Heat-bath dynamics of sequences of 4 letters with forbidden neighbours

Each site of an infinite chain holds one of a, b, c, d. There may be no string ad, bb, cb, cc or da. All allowed configurations have equal weight. At rate 1 each site is redrawn given all the others. Bound the generator's gap Δ in equilibrium.

All bounds are rounded outwards (lower ones down, upper ones up). The percentage width comes from the printed bounds, as does the percentage after “at least”, which is rounded down.

Minus the generator is H = Σhᵢ, with projectors hᵢ = 1 − (conditional average over site i). In each context, with a dot for that site, the odds of a:b:c:d are
1:1:1:0 in a·a
1:1:0:0 in a·c
0:1:1:0 in a·d d·a
1:0:1:0 in b·a
1:0:0:1 in b·b b·c c·b c·c
0:0:1:1 in b·d
0:1:0:1 in d·c
0:1:1:1 in d·d
Elsewhere its value is forced.
The moves connect all fillings of 3 or more sites, so only constants are invariant.

Path coupling gives Δ ≥ κ if a one-site difference between two copies always heals faster, by κ, than it spreads. The same update rule extends to forbidden configurations, so the copies may pass through those. The difference heals at rate 1, and spreads at the total variation by which it shifts a neighbour's law. When the site beyond is a, b, c, d, that is:
difference | left | right | worst total
a/b | 2/3, 1/2, 1/2, 1 | 1/3, 1/2, 1/2, 1/2 | 3/2
a/c | 1/3, 1/2, 1/2, 1/2 | 2/3, 1/2, 1/2, 1 | 3/2
a/d | 1/3, 1/2, 1, 1/3 | 1/3, 1, 1/2, 1/3 | 2
b/c | 1/2, 0, 0, 1/2 | 1/2, 0, 0, 1/2 | 1
b/d | 1, 1/2, 1/2, 2/3 | 1/2, 1/2, 1/2, 1/3 | 3/2
c/d | 1/2, 1/2, 1/2, 1/3 | 1, 1/2, 1/2, 2/3 | 3/2
So κ = 1 − 2 = −1, which fails.

H² is H plus anticommutators, and only nearby ones can be negative. They obey {hᵢ,hⱼ} ≥ −c(hᵢ + hⱼ), with c the largest canonical correlation below 1 between the two sites, given the rest. The leading cases, one for each nonzero value:
context | joint weights | c²
a··a | [[1,1,1,0], [1,0,1,0], [1,0,0,0], [0,0,0,0]] | (9x − 1)(4x − 1) = 0, x = 1/4
a··b | [[1,0,0,0], [1,0,0,1], [1,0,0,1], [0,0,0,0]] | 1/6
a··c | [[1,1,0,0], [1,0,0,1], [1,0,0,1], [0,0,0,0]] | 1/2
a··d | [[0,1,1,0], [0,0,1,1], [0,0,0,1], [0,0,0,0]] | 16x² − 12x + 1 = 0, x = (3 + √5)/8
So c ≤ 0.81: H² ≥ (1 − 2c)H has coefficient −0.62 and fails.

The transfer matrix on a, b, c, d is [[1,1,1,0], [1,0,1,1], [1,0,0,1], [0,1,1,1]]. From (x + 1)(x − 1)(x² − 2x − 2) = 0 its top eigenvalue is 1 + √3, with left vector (1, 0.7321, 1, 1) and right (1, 1, 0.7321, 1). Unrounded, these give P(aa) = 0.106, P(ab) = 0.106, P(ac) = 0.0774, P(ba) = 0.0774, P(bc) = 0.0566, P(bd) = 0.0774, P(ca) = 0.106, P(cd) = 0.106, P(db) = 0.106, P(dc) = 0.0774, P(dd) = 0.106, which add up to 1 before rounding.

Upper bounds. A test function Σₓe^(ikx)uₓ gives Δ ≤ f/S, its Dirichlet form over its variance, per site. Below, [w] is 1 where the string w occurs and 0 elsewhere. For u = [a] − [d] at k = 0, f sums probability × rate × |change|² over one direction of each move that contributes: a(b→a)a 0.0387 × 1/3 × 1; a(b→a)c 0.0283 × 1/2 × 1; a(c→a)a 0.0387 × 1/3 × 1; b(c→a)a 0.0283 × 1/2 × 1; b(d→a)b 0.0283 × 1/2 × 4; b(d→a)c 0.0207 × 1/2 × 4; b(d→c)d 0.0283 × 1/2 × 1; c(d→a)b 0.0387 × 1/2 × 4; c(d→a)c 0.0283 × 1/2 × 4; d(d→b)c 0.0283 × 1/2 × 1; d(d→b)d 0.0387 × 1/3 × 1; d(d→c)d 0.0387 × 1/3 × 1. S is the Fourier sum of the covariances at all distances, and both come from unrounded values. The best few distinct bounds from each length of string, with k the best multiple of π/2 or π/3 for each u:
u | mean | covariance at distance 0, 1, … | k | S | f | Δ ≤
[a] | 0.289 | 0.205, 0.0223, 0.0327 | 0 | 0.330 | 0.112 | 0.340
[b] | 0.211 | 0.167, −0.0447, 0.0120 | π | 0.2887 | 0.1186 | 0.411
[a] − [b] | 0.0774 | 0.494, −0.0833, 0.0714 | π | 0.856 | 0.285 | 0.333
[a] − [d] | 0 | 0.577, 0.211, 0.0774 | 0 | 1.244 | 0.3402 | 0.274
[aa] | 0.106 | 0.0945, 0.0275, 0.00299 | 2π/3 | 0.0719 | 0.0541 | 0.753
[ab] | 0.106 | 0.0945, −0.0112, 0.00299 | π | 0.125 | 0.0928 | 0.743
Optimizing u on 2, 3, 4, 5 sites (7, 19, 52, 142 parameters, 0.05 s) gives Δ ≤ 0.163, 0.1425, 0.1409, 0.1406 at k = π.

Lower bounds. Let εₘ be the least nonzero level of m consecutive terms with the worst fixed boundary. Terms more than 1 apart commute, so their products are ≥ 0, and ‖h‖ ≤ 1. Squaring the block and adding its translates, as Knabe did, then gives Δ ≥ (mεₘ − 1)/(m − 1), which no length below makes positive. Gosset and Mozgunov's weights j(m + 1 − j) on the terms give (35/32)(ε₅ − 1/7) at m = 5. A semidefinite program also finds a γ for which H² − γH splits into positive m-term pieces and positive distant products, so Δ ≥ γ.
m | largest matrix | εₘ ≥ | that boundary | Gosset–Mozgunov | unknowns in the program | γ | seconds
2 | 6 | 0.1909 | a…d | none | 16 | fails (≈ −0.50) | 0.02
3 | 17 | 0.1502 | a…b | none | 177 | 0.00392 | 0.1
4 | 44 | 0.1277 | c…b | none | 1509 | 0.1358 | 0.9
5 | 121 | 0.1708 | a…b | 0.0305 | – | not run | 0.05

So 0.1358 ≤ Δ ≤ 0.1406, a width of 3.4% of the upper bound. The level ε₅ exceeds Δ by at least 21%.